The ground-state spin of Mn₈ as a singly bridged double cubane

Sites 1, 2, 3, 6, 7, 8 are Mn²⁺ (s = 5/2); sites 4, 5 are Mn³⁺ (s = 2). H = Σ J Sᵢ·Sⱼ over 13 bonds (model values, cm⁻¹):
J = −8 on 4–5
J = 4 on 1–4, 2–4, 3–4, 5–6, 5–7, 5–8
J = 1 on 1–2, 1–3, 2–3, 6–7, 6–8, 7–8
Without diagonalizing, which total spin from 0 to 19 has the least energy E(S)? M is the total Sᶻ.

Bounds, including those in the coupled state's steps, are rounded outwards (lower ones down, upper ones up). Differences and the percentage come from the printed bounds.

Lieb–Mattis fails on the loop 1–2–3–1, with its 3 antiferromagnetic bonds. A best collinear state turns 4, 5 down and frustrates 1–2, 1–3, 2–3, 6–7, 6–8, 7–8, for an energy −189.5 + 2×37.5 = −114.5 and |M| = 11.

S(A) sums the spins on the sites A, and a ⊗ b → c gives the sizes of two spins and of their sum. In a coupled state Sᵢ acts as gᵢS(A) (projection theorem), with g = 1 at first. Joining A to B adds the energy K times the product S(A)·S(B), where K = Σ J gᵢgⱼ over the bonds between them:
  Align S(1,2,3) to 15/2: g = 1/3, inner bonds 3×1×6.25 = 18.75.
  Align S(6,7,8) to 15/2: g = 1/3, inner bonds 3×1×6.25 = 18.75.
  S₅ with S(6,7,8), 2 ⊗ 15/2 → 11/2: product (35.75 − 6 − 63.75)/2 = −17, K = 3×4×(1/3) = 4, energy −68; g scales by (6 − 17)/35.75 = −4/13 and 17/13.
  S(1,2,3) with S(5,6,7,8), 15/2 ⊗ 11/2 → 13: product (182 − 63.75 − 35.75)/2 = 41.25, K = 0, energy 0; g scales by (63.75 + 41.25)/182 = 15/26 and 11/26.
  S(1,2,3,5,6,7,8) with S₄, 13 ⊗ 2 → 11: product (132 − 182 − 6)/2 = −28, K = 3×4×(5/26) − 8×(−22/169) = 566/169, energy < −93.77.
So min E ≤ 2×18.75 − 68 − 93.77 = −124.27, with S = 11. A matrix-product state certifies E(11) ≤ −126.34. Any sector with a lower bound above that is out.

Split H − 26M into solvable pieces, whose minima add up to a lower bound. M′ is a piece's own M:
  −8 S₄·S₅ is least at 2 ⊗ 2 → 4: 8×(−4) = −32
  3 S₄·S(1,2,3) − 19.5M′ is least at 2 ⊗ 15/2 → 11/2: 3×(−17) − 19.5×(11/2) = −158.25; likewise S₅·S(6,7,8)
  0.5 S(1,2,3,4)² − 6.5M′ is least at spin 11/2: 0.5×35.75 − 6.5×(11/2) = −17.875; likewise S(5,6,7,8)²
Bonds in several pieces get their full J: 3 + 1 = 4 on 1–4 (and bonds equivalent by symmetry). The pieces' fields total 19.5 + 6.5 = 26 on every site. Subtract the squares' s(s+1) terms, 32.25. The sum is −32 − 2×158.25 − 2×17.875 − 32.25 = −416.5, so at M = S, E(S) ≥ −416.5 + 26S. That reaches −126.34 at S ≈ 11.16, and excludes S ≥ 12.

A moment bound minimizes ⟨H⟩ requiring only ⟨O†O⟩ ≥ 0 for spin polynomials O of a given degree (at degree 3, scalars and vectors on connected sites), and that S² acts as S(S+1) in the moments used. Optimality adds two facts about a sector's lowest state: ⟨[H, Sᵢ·Sⱼ×Sₖ]⟩ = 0, and ⟨[O, [H, O]]⟩ ≥ 0 for O = Σ c Sᵢ·Sⱼ. Certified bounds on E(S) (costs are for S = 11), with a dash where one wasn't run:
S | multiplets | degree 1 (5 moments, <0.1 s) ≥ | degree 2 (37, <0.1 s) ≥ | + optimality (37, 0.1 s) ≥ | + degree 3 (111, 0.2 s) ≥ | trial ≤
0 | 2085 | −116.26 | – | – | – | –
1 | 6005 | −126.15 | −99.66 | – | – | –
2 | 9225 | −132.76 | −104.62 | – | – | –
3 | 11,425 | −138.71 | −109.09 | – | – | –
4 | 12,460 | −144.12 | −113.04 | – | – | –
5 | 12,370 | −149.00 | −116.49 | – | – | –
6 | 11,355 | −153.38 | −119.42 | – | – | –
7 | 9715 | −157.25 | −121.83 | – | – | –
8 | 7775 | −160.61 | −123.74 | – | – | –
9 | 5825 | −163.47 | −125.14 | – | – | –
10 | 4081 | −165.83 | −126.02 | −126.02 | −125.97 | −125.70
11 | 2667 | −167.68 | −126.39 | −126.39 | −126.35 | −126.34
12 | 1618 | −169.04 | −102.26 | −102.11 | −101.56 | −101.54
The spins not listed are already excluded.

Degree 1 removes S = 0 and 1; degree 2 removes S = 2 to 10. E(11) is enclosed to 0.01 cm⁻¹ (0.0079% of 126.34). So the ground state has S = 11, as the collinear state suggests. The lowest level of another spin lies between −125.97 + 126.34 = 0.37 and −125.7 + 126.35 = 0.65 cm⁻¹ higher.

Uncertified mean ⟨Sᶻᵢ⟩ at M = S = 11 in the last relaxation (trial state in brackets): 2.43 (2.43) on {1,2,3,6,7,8}, −1.80 (−1.80) on {4,5}. Over all sites they add up to M, apart from rounding.